A relativistic kinetic energy with a quadratic-plus-quartic potential in three dimensions

(a) A particle in three dimensions has H = √(p² + M²) + V with M = 0 and V = r⁴/4 + r²/4 (ħ = c = 1). Enclose its lowest energy E₀.
(b) Enclose its lowest energy E₀ with angular momentum ℓ = 2. The rest is as in (a).
(c) Enclose its lowest energy E₀ with angular momentum ℓ = 3. The rest is as in (a).

Bounds are rounded outwards (lower ones down, upper ones up), and Kato's constant is rounded down. Gaps and percentages come from the rounded numbers as printed.

(a) As e^(−t|p|) preserves positivity, Barta's |p| ≥ (|p|φ)/φ holds for φ > 0. On the Poisson kernel b(b² + r²)^(−2), and on its integral over b, |p| acts as −∂/∂b.

Kato's inequality has the constant 2/π > 5/8 here, so |p| ≥ (5/8)/r. With U = V + (5/8)/r,
  r(U − 1) = r⁵/4 + r³/4 − r + 5/8 = (r − 5/6)²(r³/4 + 5r²/12 + 18r/25 + 9/10) + 61r³/1200 + 23r²/2160 ≥ 0
so E₀ ≥ 1.

φ = (1 + r²)^(−1) gives |p| ≥ 2/(1 + r²). With U = V + 2/(1 + r²),
  (r² + 1)(U − 22/15) = r⁶/4 + r⁴/2 − 73r²/60 + 8/15 = (1/4)r²(r² − 2/3)² + (5/6)(r² − 4/5)² + r²/180 ≥ 0
so E₀ ≥ 22/15 > 1.466.

φ = (9/4 + r²)^(−2) gives |p| ≥ (9/2 − 2r²/3)/(9/4 + r²). With U = V + (9/2 − 2r²/3)/(9/4 + r²),
  (4r² + 9)(U − 33/20) = r⁶ + 13r⁴/4 − 421r²/60 + 63/20 = r²(r² − 3/4)² + (19/4)(r² − 4/5)² + r²/48 + 11/100 ≥ 0
so E₀ ≥ 33/20 = 1.65.

Upper bound. The state ψ = e^(−a²r²/2) has ⟨H⟩ = 2a/√π + 15/(16a⁴) + 3/(8a²). That is least near a = 1.35, and a = 4/3 gives E₀ ≤ 8/(3√π) + 1215/4096 + 27/128 < 2.013.

So 1.650 ≤ E₀ ≤ 2.013, a gap of 18% of the height above M + min V (2.01). Numerically (uncertified) E₀ ≈ 2.0091. On the same scale the lower bounds 1.000, 1.466 and 1.650 miss it by 50%, 27% and 18%, and the upper by 0.19%.

(b) Writing ψ = r²Yf(r), with Y a spherical harmonic, makes f a radial function in 7 dimensions, on which |p| acts as it does there. On the Poisson kernel b(b² + r²)^(−4), and on its integral over b, |p| acts as −∂/∂b.

Kato's inequality has the constant 8/π > 5/2 here, so |p| ≥ (5/2)/r. With U = V + (5/2)/r,
  r(U − 117/40) = r⁵/4 + r³/4 − 117r/40 + 5/2 = (r − 9/8)²(r³/4 + 9r²/16 + 307r/256 + 160/81) + 457r²/41472 + 1241r/737280 ≥ 0
so E₀ ≥ 117/40 = 2.925.

φ = (1 + r²)^(−3) gives |p| ≥ 6/(1 + r²). With U = V + 6/(1 + r²),
  (r² + 1)(U − 10/3) = r⁶/4 + r⁴/2 − 37r²/12 + 8/3 = (r² − 3/2)²(r²/4 + 95/96) + (25/96)(r² − 13/10)² ≥ 0
so E₀ ≥ 10/3 > 3.333.

φ = (9/4 + r²)^(−4) gives |p| ≥ (21/2 − 2r²/3)/(9/4 + r²). With U = V + (21/2 − 2r²/3)/(9/4 + r²),
  (4r² + 9)(U − 55/16) = r⁶ + 13r⁴/4 − 85r²/6 + 177/16 = (r² − 3/2)²(r² + 9/4) + 4(r² − 29/24)² + 23/144 ≥ 0
so E₀ ≥ 55/16 > 3.437.

Upper bound. The state f = e^(−a²r²/2) has ⟨H⟩ = 16a/(5√π) + 63/(16a⁴) + 7/(8a²). That is least near a = 1.62, and a = 5/3 gives E₀ ≤ 16/(3√π) + 5103/10000 + 63/200 < 3.835.

So 3.437 ≤ E₀ ≤ 3.835, a gap of 10% of the height above M + min V (3.83). Numerically (uncertified) E₀ ≈ 3.8274. On the same scale the lower bounds 2.925, 3.333 and 3.437 miss it by 24%, 13% and 10%, and the upper by 0.20%.

(c) Writing ψ = r³Yf(r), with Y a spherical harmonic, makes f a radial function in 9 dimensions, on which |p| acts as it does there. On the Poisson kernel b(b² + r²)^(−5), and on its integral over b, |p| acts as −∂/∂b.

Kato's inequality has the constant 9π/8 > 7/2 here, so |p| ≥ (7/2)/r. With U = V + (7/2)/r,
  r(U − 15/4) = r⁵/4 + r³/4 − 15r/4 + 7/2 = (r − 6/5)²(r³/4 + 3r²/5 + 133r/100 + 18399/8000) + (9/320)(r − 194/75)² ≥ 0
so E₀ ≥ 15/4 = 3.75.

φ = (16/9 + r²)^(−4) gives |p| ≥ (32/3)/(16/9 + r²). With U = V + (32/3)/(16/9 + r²),
  (9r² + 16)(U − 25/6) = 9r⁶/4 + 25r⁴/4 − 67r²/2 + 88/3 = (r² − 3/2)²(9r²/4 + 13) + 7r²/16 + 1/12 ≥ 0
so E₀ ≥ 25/6 > 4.16.

φ = (9/4 + r²)^(−5) gives |p| ≥ (27/2 − 2r²/3)/(9/4 + r²). With U = V + (27/2 − 2r²/3)/(9/4 + r²),
  (4r² + 9)(U − 17/4) = r⁶ + 13r⁴/4 − 209r²/12 + 63/4 = r²(r² − 3/2)² + (25/4)(r² − 118/75)² + 251/900 ≥ 0
so E₀ ≥ 17/4 = 4.25.

Upper bound. The state f = e^(−a²r²/2) has ⟨H⟩ = 128a/(35√π) + 99/(16a⁴) + 9/(8a²). That is least near a = 1.72, and a = 5/3 gives E₀ ≤ 128/(21√π) + 8019/10000 + 81/200 < 4.65.

So 4.25 ≤ E₀ ≤ 4.65, a gap of 8.6% of the height above M + min V (4.63). Numerically (uncertified) E₀ ≈ 4.634. On the same scale the lower bounds 3.75, 4.16 and 4.25 miss it by 19%, 10% and 8.3%, and the upper by 0.35%.